Bounds on the charge gap of benzocyclobutadiene in the Pariser–Parr–Pople model

The molecule is C₈H₆, with the SMILES C1=Cc2ccccc21. Its eight carbons, numbered in that order, have one π orbital each, and the nine bonds are 1–2–…–8, 1–8 and 3–8. The Hamiltonian is H = −t Σ hᵢⱼ + U Σ nᵢ↑nᵢ↓ + Σ Vᵢⱼ(nᵢ − 1)(nⱼ − 1), where hᵢⱼ = Σσ (c†ᵢσ cⱼσ + h.c.) hops along a bond. Here t = 2.4 eV and U = 11.26 eV. The geometry is idealized as flat, with bonds of 1.4 Å and regular rings. The last sum has each pair of atoms once. At r Å apart, Vᵢⱼ is Ohno's form U/√(1 + (Ur/14.4)²) rounded to 0.01 eV, which at the shortest distances gives 7.59 eV at 1.40 Å, 6.11 eV at 1.98 Å and 5.25 eV at 2.425 Å.

E(N) is the lowest energy of this finite lattice model with N π electrons and any spin. We bound Δ = E(9) + E(7) − 2E(8), the model's ionization energy less its electron affinity.

Bounds are rounded outwards (lower ones down, upper ones up). Differences and percentages come from the printed numbers.

The Hückel levels are ±5.6536, ±3.5454, ±2.6287 and ±0.6297 eV, so eight free electrons close a shell below a gap of 1.2594 eV. Atom by atom, the frontier orbitals are (0.48, 0.48, −0.36, −0.22, 0.30, 0.30, −0.22, −0.36) at −0.6297 eV and (0.48, −0.48, −0.36, 0.22, 0.30, −0.30, −0.22, 0.36) at 0.6297 eV. The interaction alone is least for occupations such as 11111110, 11111111 and 21111111, with 7, 8 and 9 electrons. The graph is bipartite, so particle–hole symmetry gives E(9) = E(7) + 11.26 eV.

energy | N = 7 | N = 8 | N = 9 | second difference
free electrons | −24.2851 | −24.9148 | −24.2851 | 1.2594
least interaction energy | 0 | 0 | 11.26 | 11.26
best determinant found (upper bounds) | −18.763 | −16.882 | −7.503 | 7.498
Lanczos vector (upper bounds) | −19.746 | −18.084 | −8.486 | 7.936

The Lanczos vectors have spins 1/2, 0 and 1/2. To prove Δ > 0, lower bounds on E(7) and E(9) must add up to more than 2×(−18.084) = −36.168 eV. For each N we minimize ⟨H⟩ over moments for which ⟨A†B⟩ is a positive semidefinite matrix and ⟨A†(Σnᵢ − N)⟩ = 0, averaging over the symmetry (1↔2, 3↔8, 4↔7, 5↔6), and verify the dual solution in interval arithmetic. For N = 7 and 9 every multiplet has a member with total Sᶻ = ½, so that is fixed too. Rung 0 draws A and B from 1, cᵢσ, nᵢ, nᵢ↑nᵢ↓, cᵢ↑cᵢ↓ and the spins Sᵢ, and each later rung adds a family, all together with adjoints, spin-rotated images and i ↔ j.

rung | added | most moments | seconds | E(7) ≥ | E(8) ≥ | E(9) ≥ | Δ ≥ | Δ ≤
0 | – | 208 | 0.4 | −25.865 | −24.915 | −14.605 | −4.302 | 21.598
1 | nᵢ↓cᵢ↑ on the 8 atoms | 296 | 0.5 | −23.570 | −21.710 | −12.310 | 0.288 | 15.188
2 | c†c and cc on all 28 pairs (the D, Q and G conditions) | 1796 | 44 | −20.031 | −18.340 | −8.771 | 7.366 | 8.448
3 | Sᶻᵢcⱼ↑ + S⁻ᵢcⱼ↓ on the 9 bonds | 2042 | 51 | −20.031 | −18.337 | −8.771 | 7.366 | 8.442
4 | nᵢcⱼ↑ on the 9 bonds | 2512 | 66 | −20.019 | −18.307 | −8.759 | 7.390 | 8.382
5 | c†ⱼ↓cᵢ↑cᵢ↓ on the 9 bonds | 3160 | 77 | −19.995 | −18.282 | −8.735 | 7.438 | 8.332
6 | Sᶻᵢcₖ↑ + S⁻ᵢcₖ↓ on the 10 pairs i, k two bonds apart | 4122 | 128 | −19.973 | −18.263 | −8.713 | 7.482 | 8.294

Rung 1 is the first to prove Δ > 0. By the last, eight electrons are favoured over both 7 and 9 for every chemical potential between −18.084 + 19.973 = 1.889 and −8.713 + 18.084 = 9.371 eV. From rung 2 on, the interaction provably widens the free gap of 1.2594 eV. The last brackets on the three energies are 0.227, 0.179 and 0.227 eV wide, which makes that on Δ 0.812 eV wide, or 10% of the trial states' |Δ|.

Rung 4 gives these bounds when it is told less about the sector.

rung 4 with | E(7) ≥ | E(8) ≥ | E(9) ≥ | Δ ≥ | Δ ≤
no condition on Sᶻ | −20.150 | −18.307 | −8.890 | 7.128 | 8.382
only ⟨Σnᵢ⟩ = N | −20.151 | −18.307 | −8.891 | 7.126 | 8.382

These are some of the last rung's uncertified moments, with the symmetry-averaged trial states' in brackets.

moment | N = 7 | N = 8 | N = 9
⟨n₁⟩ | 0.786 (0.781) | 1.000 (1.000) | 1.214 (1.219)
⟨n₃⟩ | 0.958 (0.961) | 1.000 (1.000) | 1.042 (1.039)
⟨n₄⟩ | 0.888 (0.889) | 1.000 (1.000) | 1.112 (1.111)
⟨n₅⟩ | 0.868 (0.869) | 1.000 (1.000) | 1.132 (1.131)
Σ⟨nᵢ↑nᵢ↓⟩ | 1.100 (1.179) | 1.445 (1.491) | 2.100 (2.179)

For the plain Hubbard model on the same graph, in units of t, rung 4 gives:

model | E(7) | E(8) | E(9) | Δ ≥ | trial Δ | Δ ≤
Hubbard, U = 1t | [−8.757, −8.736] | [−8.571, −8.550] | [−7.757, −7.736] | 0.586 | 0.628 | 0.670
Hubbard, U = 2t | [−7.677, −7.588] | [−7.122, −7.047] | [−5.677, −5.588] | 0.740 | 0.918 | 1.068
Hubbard, U = 4t | [−6.267, −5.941] | [−5.105, −4.920] | [−2.267, −1.941] | 1.306 | 1.958 | 2.328